Closed-form bounds for a C₂₂H₁₆ hydrocarbon with four hexagons in the Hubbard model

The molecule is C₂₂H₁₆, with the SMILES C=C1C(=CC2=CC=CC=C2)C=CC2=C1C=CC1=CC=CC=C12. Its 22 carbons, numbered in that order, have one π orbital each, and the 25 bonds are 1–2–…–10, 11–12–…–22, 2–14, 3–11, 5–10, 13–22 and 17–22. The Hamiltonian is H = −t Σ hᵢⱼ + U Σ nᵢ↑nᵢ↓, where hᵢⱼ = Σσ (c†ᵢσ cⱼσ + h.c.) hops along a bond. Here t = 1 and U = 1, so energies are in units of t.

We bracket E₀, the lowest energy of this finite lattice model with 22 π electrons, from the bond graph and its spectrum. Working figures are rounded, while bounds come from interval arithmetic.

Bounds are rounded outwards (lower ones down, upper ones up), and working figures to the nearest. Gaps and percentages come from the printed bounds, and a percentage after “at least” is rounded down.

The graph is bipartite, with the 11 atoms 1, 3, 5, 7, 9, 12, 14, 16, 18, 20 and 22 on one sublattice and 11 on the other, so by Lieb's theorem the ground state has spin 0. Its adjacency matrix A has no zero eigenvalues, and the eigenvalues are ±x, where y = x² solves y¹¹ − 25y¹⁰ + 265y⁹ − … − 36 = 0. So x = 2.4847, 2.1961, 2.0102, 1.5889, 1.4746, 1.2839, 1.1280, 1, 0.8799, 0.7079 and 0.2588. Dropping the repulsion gives E₀ ≥ −2Σx ≥ −30.027.

At half filling the repulsion equals 0.5Σ(nᵢ − 1)². Shared equally among each atom's bonds, it leaves 25 dimers, whose lowest states are singlets at w/2 − √(w²/4 + 4), with w the mean of 1/degree over the two ends.

degrees | bonds | w | energy ≥
1 and 3 | 1 | 2/3 | −1.6943
2 and 2 | 9 | 1/2 | −1.7656
2 and 3 | 10 | 5/12 | −1.8025
3 and 3 | 5 | 1/3 | −1.8403

These add up to −44.8112, worse than dropping the repulsion. Give each atom all of its repulsion and half of each hop. Its d neighbours act as one orbital with hopping √d/2, so that star's lowest energy is 0.25 − √(0.0625 + d). With one of degree 1, 14 of degree 2 and seven of degree 3, E₀ ≥ −0.7808 − 14×1.1862 − 7×1.5000 = −27.8876.

Langer and Mattis's bound splits H − 5.5 by spin, into two copies of Tσ + 0.25Σsᵢ(nᵢσ − ½), where Tσ is one spin's hopping and sᵢ = 2nᵢ,−σ − 1 = ±1 is conserved. With s the diagonal matrix of those signs, each is at least −½tr√(A² + 0.0625 − 0.25(As + sA)). Changing sign on one sublattice reverses only the last term, so by concavity it can be dropped:
E₀ ≥ 5.5 − tr√(A² + 0.0625) ≈ 5.5 − 2(2.4972 + 2.2103 + 2.0257 + 1.6084 + 1.4956 + 1.3080 + 1.1554 + 1.0308 + 0.9147 + 0.7507 + 0.3598) = −25.2132, and the certified bound is E₀ ≥ −25.214.

From above, the free determinant has double occupancy 1/4 on each atom, so E₀ ≤ 5.5 − 2Σx ≤ −24.526.

The free determinant Φ can also be mixed with Σ(nᵢ↑ − ½)(nᵢ↓ − ½)Φ. Φ's bond orders pᵢⱼ = (sign A)ᵢⱼ are 0.793 (1–2), 0.408 (2–3), 0.416 (2–14), 0.690 (3–4), 0.496 (3–11), 0.472 (4–5), 0.586 (5–6), 0.686 (6–7), 0.652 (7–8), 0.774 (11–12), 0.499 (12–13), 0.591 (13–14), 0.490 (13–22), 0.563 (14–15), 0.733 (15–16), 0.535 (16–17), 0.562 (17–18), 0.527 (17–22), 0.717 (18–19), 0.611 (19–20), 0.712 (20–21) and 0.577 (21–22) up to symmetry. Before rounding, they have Σp⁴ = 3.969 over all pairs and Σp³ = 5.906 over bonds. By Wick's theorem the new state has norm² v = (22 + 2×3.969)/16 = 1.871, and lies (30.026 + 2×5.906)/(4v) = 5.590 above Φ. This two-state mixture has about −24.526 + 2.795 − √(2.795² + v), and gives E₀ ≤ −24.842.

With the two-state mixture, −25.214 ≤ E₀ ≤ −24.842, a gap of 1.5% of that state's binding energy from separate atoms. A matrix-product state of bond dimension 200 reaches −24.899, so at least 15% of that gap is on the upper side. Redoing the closed-form constructions at other U gives:

U | E₀ ≥ | ≤ free determinant | ≤ two-state mixture | gap to the best of these
0.25 | −28.697 | −28.651 | −28.671 | 0.091%
0.5 | −27.457 | −27.276 | −27.358 | 0.36%
2 | −21.506 | −19.026 | −20.142 | 6.8%
3 | −18.591 | −13.526 | −15.696 | 18%
4 | −16.270 | −8.026 | −11.375 | 43%